CO₂²¹⁺ as an isosceles triangle with an apex of 90°, lowest π state: a two-sided bound from Temple's inequality, with the next level bounded by Sturmians

An electron moves around these fixed nuclei, with positions (x, y, z) in bohr:
  1: charge 6 at (−0.187, 0, 0)
  2: charge 8 at (0.039, 0.226, 0)
  3: charge 8 at (0.039, −0.226, 0)
E is the lowest level that is odd in z. In atomic units, without the constant repulsion between the nuclei, H = −∇²/2 + V, where V is the sum over the nuclei of −(charge)/(distance from the nucleus). The lowest such state is χ = z times a positive function, as it has no nodes beyond those that its symmetry forces. Since ∇²χ = 0, ∇²(χf) = χΔf, where Δf = ∇²f + 2∇χ·∇f/χ.
A variational calculation with many Gaussians gives E ≈ −39.077 (computed). It guides the search, but the proof does not rely on it. The task is to bound E from both sides, without a basis set. Proved bounds are rounded outwards at each step, and the window comes from the printed bounds.

Let E₁ be the next level among states that are odd in z and even in y, as the lowest one is. On these states (H − E)(H − E₁) ≥ 0, as no level lies between. For a trial state with mean ⟨H⟩ < E₁ and variance σ² = ⟨H²⟩ − ⟨H⟩², that gives
  ⟨H⟩ − σ²/(E₁ − ⟨H⟩) ≤ E ≤ ⟨H⟩ (Temple's inequality).
E₁ may be replaced by a proved lower bound that is still above ⟨H⟩, but not by a variational estimate, which is too high. So first bound E₁ from below.

Let T = (k² − ∇²)/2. By the Birman–Schwinger principle, H has as many levels below −k²/2 as −kT⁻¹V has eigenvalues above k. For one nucleus of charge Z, that operator's eigenvalues are Z/n, and its eigenfunctions are the Sturmians of shell n, which are hydrogen-like orbitals that all have the exponent k. Keep the shells n ≤ N on each nucleus, and raise its other eigenvalues to Z/(N + 1). In the inner product ⟨f|T|g⟩, that gives
  −kT⁻¹V ≤ C + F,
where the number C is the sum of Z/(N + 1) over the nuclei, and F is the sum of Z(1/n − 1/(N + 1)) times the projection on each shell that is kept. F has finite rank, so its eigenvalues are those of a small matrix of the Sturmians' overlaps. These are polynomials times exponentials, such as (1 + kR) exp(−kR) for two 1s Sturmians a distance R apart. If C plus F's second largest eigenvalue on these states is at most k, then E₁ ≥ −k²/2. Each step tries one more shell on each group of nuclei, up to N = 3, and keeps the best if it gains enough. Here are the smallest such k, rounded up, as shells are added, where N is listed for the groups of nuclei {1} and {2, 3}:
  N | size of the matrix | C | k | F's two largest eigenvalues | −k²/2, rounded down
  2, 2 | 2 | 7.333 | 7.86 | 2.149, 0.519 | −30.9
  3, 2 | 4 | 6.833 | 7.77 | 2.605, 0.931 | −30.2
  2, 3 | 5 | 6.000 | 7.2 | 3.395, 1.190 | −26.0 (kept)
  3, 3 | 7 | 5.500 | 7.02 | 3.914, 1.516 | −24.7 (kept)
At k = 7.02, the condition was verified in interval arithmetic, which proves E₁ ≥ −24.7.

Terms that are alike share a coefficient, and are written as sums:
  Σ is over all the nuclei
  Σ_A is over nucleus 1
  Σ_B is over nuclei 2 and 3
  Σ_K is over the pairs (1, 2) and (1, 3), 0.32 apart
  Σ_L is over the pair (2, 3), 0.45 apart
  Σ_T is over the triple (1, 2, 3)
Inside a sum, a, b and d are the electron's distances from the first, second and third nucleus. So |∇a| = 1 and Δa = 4/a, and c = ∇a·∇b is the cosine of the angle between the directions to the two nuclei. Also r² = x² + y² + z².

Now take ψ = χP, with P a combination of Slater-like functions, so that Hψ = χ(VP − ΔP/2). The variance is the mean square of Hψ/ψ − ⟨H⟩, the deviation of the local energy. The tables of regions show where that is large, but do not steer the search. Each round scans a fixed list of functions, with exponents and constants sized from the variational calculation, skipping any that are nearly combinations of those in use. Of the candidates that do not raise ⟨H⟩ too far, it keeps the one that gives the least σ². The others shown are sampled afterwards, favouring a low σ² or ⟨H⟩ but leaving out near-ties with the one kept. These rounds are only computed, and the last state is then treated rigorously.

Using the computed E, draw an exponent at random near 0.9√(−2E), and round it. Start with equal orbitals on all the nuclei, P = Σ(exp(−7.7a)).
Then ⟨H⟩ ≈ −38.1 and σ² ≈ 88. Temple's correction is about 88/13 ≈ 6.8.

Round 1. The variance comes from these regions:
  region | probability | share of σ² | mean deviation there
  within 0.1 of nucleus 1 | 1% | 20% | 46
  within 0.1 of nucleus 2 or 3 | 1% | 27% | 42
  in between | 88% | 53% | −1
  over 0.5 from every nucleus | 10% | under 0.5% | 0.4
Some of the candidates have these Laplacians:
  f = Σ_K((a − b)² exp(−3.85a − 3.85b)), Δf = Σ_K((8(a − b)/a − 15.4(a − b)²/a − 8(a − b)/b − 15.4(a − b)²/b + 4(1 − c) + 29.645(1 + c)(a − b)²) exp(−3.85a − 3.85b)).
  f = Σ_K(exp(−3.85a − 3.85b)/(a + b)), Δf = Σ_K((−15.4/(a(a + b)) − 15.4/(b(a + b)) + 29.645(1 + c)/(a + b) − 4/(a(a + b)²) − 4/(b(a + b)²) + 15.4(1 + c)/(a + b)² + 4(1 + c)/(a + b)³) exp(−3.85a − 3.85b)).
  f = Σ_L(b² exp(−7.7a) + a² exp(−7.7b)), Δf = Σ_L((10 − 30.8b²/a + 59.29b² − 30.8bc) exp(−7.7a) + (10 − 30.8a²/b + 59.29a² − 30.8ac) exp(−7.7b)).
  f = Σ_A(exp(−7.7a)), Δf = Σ_A((59.29 − 30.8/a) exp(−7.7a)).
  f = Σ_A(exp(−7.7a)/(0.3 + a)), Δf = Σ_A((−30.8/(a(0.3 + a)) + 59.29/(0.3 + a) − 4/(a(0.3 + a)²) + 15.4/(0.3 + a)² + 2/(0.3 + a)³) exp(−7.7a)).
With the coefficients that minimize σ² for each of the 88 candidates, the results include:
  function | its coefficient | ⟨H⟩ | σ²
  Σ_K((a − b)² exp(−3.85a − 3.85b)) | −11 | −38.797 | 16.3
  Σ_K(exp(−3.85a − 3.85b)/(a + b)) | no gain (meaning under about 1%)
  Σ_L(b² exp(−7.7a) + a² exp(−7.7b)) | −0.39 | −38.260 | 86.3
  Σ_T(exp(−2.6a − 2.6b − 2.6d)) | 15 | −39.021 | 2.57
  Σ_A(exp(−7.7a)) | no gain
  Σ_A(exp(−7.7a)/(0.3 + a)) | −0.12 | −38.047 | 78.0
Keep Σ_T(exp(−2.6a − 2.6b − 2.6d)). Rounded, P = Σ(exp(−7.7a)) + 15 Σ_T(exp(−2.6a − 2.6b − 2.6d)).
Then ⟨H⟩ ≈ −39.02 and σ² ≈ 2.6. Temple's correction is about 2.6/14 ≈ 0.19.

Round 2. The variance comes from these regions:
  region | probability | share of σ² | mean deviation there
  within 0.1 of nucleus 1 | under 0.5% | 24% | 10
  within 0.1 of nucleus 2 or 3 | 1% | 2% | −3.2
  in between | 89% | 62% | −0.2
  over 0.5 from every nucleus | 10% | 12% | 1.6
Some of the candidates have these Laplacians:
  f = Σ_K(exp(−1.54a − 6.16b)), Δf = Σ_K((−6.16/a − 24.64/b + 2.3716(17 + 8c)) exp(−1.54a − 6.16b)).
  f = Σ_K((a − b) exp(−7.7a)), Δf = Σ_K((4/a − 30.8(a − b)/a − 4/b + 15.4(c − 1) + 59.29(a − b)) exp(−7.7a)).
  f = Σ_B(a exp(−15a)), Δf = Σ_B((4/a − 90 + 225a) exp(−15a)).
  f = Σ_K((b² − a²) exp(−15b)), Δf = Σ_K((60a²/b − 120b − 225a² + 60ac + 225b²) exp(−15b)).
With the coefficients that minimize σ² for each of the 87 candidates, the results include:
  function | its coefficient | ⟨H⟩ | σ²
  Σ_K(exp(−1.54a − 6.16b)) | 3.2 | −39.050 | 0.875
  Σ_K((a − b) exp(−7.7a)) | 0.79 | −39.048 | 1.19
  Σ_L(exp(−7.7b)/(1 + a) + exp(−7.7a)/(1 + b)) | 2.5 | −39.057 | 0.966
  Σ_B(a exp(−15a)) | 5.8 | −39.043 | 1.92
  Σ_K((b² − a²) exp(−15b)) | −1.7 | −39.024 | 2.47
Keep Σ_K(exp(−1.54a − 6.16b)). Rounded, P = Σ(exp(−7.7a)) + 30 Σ_T(exp(−2.6a − 2.6b − 2.6d)) + 3.2 Σ_K(exp(−1.54a − 6.16b)).
Then ⟨H⟩ ≈ −39.050 and σ² ≈ 0.89. Temple's correction is about 0.89/14 ≈ 0.064.

Round 3. The variance comes from these regions:
  region | probability | share of σ² | mean deviation there
  within 0.1 of nucleus 1 | under 0.5% | 2% | 0.9
  within 0.1 of nucleus 2 or 3 | 1% | 1% | 0.4
  in between | 89% | 60% | −0.2
  over 0.5 from every nucleus | 10% | 37% | 1.7
Some of the candidates have these Laplacians:
  f = r² exp(−7.7√(0.3 + r²)), Δf = (10 + 59.29r⁴/(0.3 + r²) + 7.7r⁴/((0.3 + r²)√(0.3 + r²)) − 69.3r²/√(0.3 + r²)) exp(−7.7√(0.3 + r²)).
  f = Σ_B(a³ exp(−7.7a)), Δf = Σ_B((18a − 77a² + 59.29a³) exp(−7.7a)).
With the coefficients that minimize σ² for each of the 86 candidates, the results include:
  function | its coefficient | ⟨H⟩ | σ²
  r² exp(−7.7√(0.3 + r²)) | −29 | −39.071 | 0.451
  Σ_B(a exp(−15a)) | 3.8 | −39.053 | 0.808
  Σ_B(a³ exp(−7.7a)) | −5.0 | −39.070 | 0.489
Keep r² exp(−7.7√(0.3 + r²)). Rounded, P = Σ(exp(−7.7a)) + 30 Σ_T(exp(−2.6a − 2.6b − 2.6d)) + 3.3 Σ_K(exp(−1.54a − 6.16b)) − 30r² exp(−7.7√(0.3 + r²)).
Then ⟨H⟩ ≈ −39.071 and σ² ≈ 0.46. Temple's correction is about 0.46/14 ≈ 0.033.

Round 4. The variance comes from these regions:
  region | probability | share of σ² | mean deviation there
  within 0.1 of nucleus 1 | under 0.5% | 4% | 1.2
  within 0.1 of nucleus 2 or 3 | 1% | 5% | 1.2
  in between | 90% | 84% | within ±0.05
  over 0.5 from every nucleus | 9% | 7% | 0.3
Some of the candidates have these Laplacians:
  f = Σ_L(ab exp(−7.5a − 7.5b)), Δf = Σ_L((4a/b + 4b/a − 15a(3 + c) − 15b(3 + c) + 2c + 112.5ab(1 + c)) exp(−7.5a − 7.5b)).
  f = Σ_K(exp(−10a − 10b)), Δf = Σ_K((−40/a − 40/b + 200 + 200c) exp(−10a − 10b)).
  f = Σ_K(exp(−7.7a − 3.85b)), Δf = Σ_K((−30.8/a − 15.4/b + 14.8225(5 + 4c)) exp(−7.7a − 3.85b)).
  f = Σ_L(ab exp(−3.85a − 3.85b)), Δf = Σ_L((4a/b + 4b/a − 7.7a(3 + c) − 7.7b(3 + c) + 2c + 29.645ab(1 + c)) exp(−3.85a − 3.85b)).
  f = Σ_K(exp(−3.85a − 7.7b)), Δf = Σ_K((−15.4/a − 30.8/b + 14.8225(5 + 4c)) exp(−3.85a − 7.7b)).
With the coefficients that minimize σ² for each of the 85 candidates, the results include:
  function | its coefficient | ⟨H⟩ | σ²
  Σ_L(ab exp(−7.5a − 7.5b)) | 160 | −39.0733 | 0.273
  Σ_K(exp(−10a − 10b)) | −3.3 | −39.0725 | 0.232
  Σ_K(exp(−7.7a − 3.85b)) | −0.74 | −39.0716 | 0.325
  Σ_L(ab exp(−3.85a − 3.85b)) | 5.9 | −39.0712 | 0.412
  Σ_K(exp(−3.85a − 7.7b)) | −1.4 | −39.0712 | 0.303
Keep Σ_K(exp(−10a − 10b)). Rounded, P = Σ(exp(−7.7a)) + 23 Σ_T(exp(−2.6a − 2.6b − 2.6d)) + 2.5 Σ_K(exp(−1.54a − 6.16b)) − 25r² exp(−7.7√(0.3 + r²)) − 3 Σ_K(exp(−10a − 10b)).
Then ⟨H⟩ ≈ −39.073 and σ² ≈ 0.23. Temple's correction is about 0.23/14 ≈ 0.016.
One more round finds a smaller σ², but it is below the search's preset floor on σ², so that state is not kept, and the search stops.

For the last state kept, integration with interval arithmetic on boxes, with separate bounds at the nuclei and far away, gives −39.0739 ≤ ⟨H⟩ ≤ −39.0711 and σ² ≤ 0.237. Temple's correction is at most 0.237/14.3 ≤ 0.0166, which proves −39.0905 ≤ E ≤ −39.0711, a window of 0.019.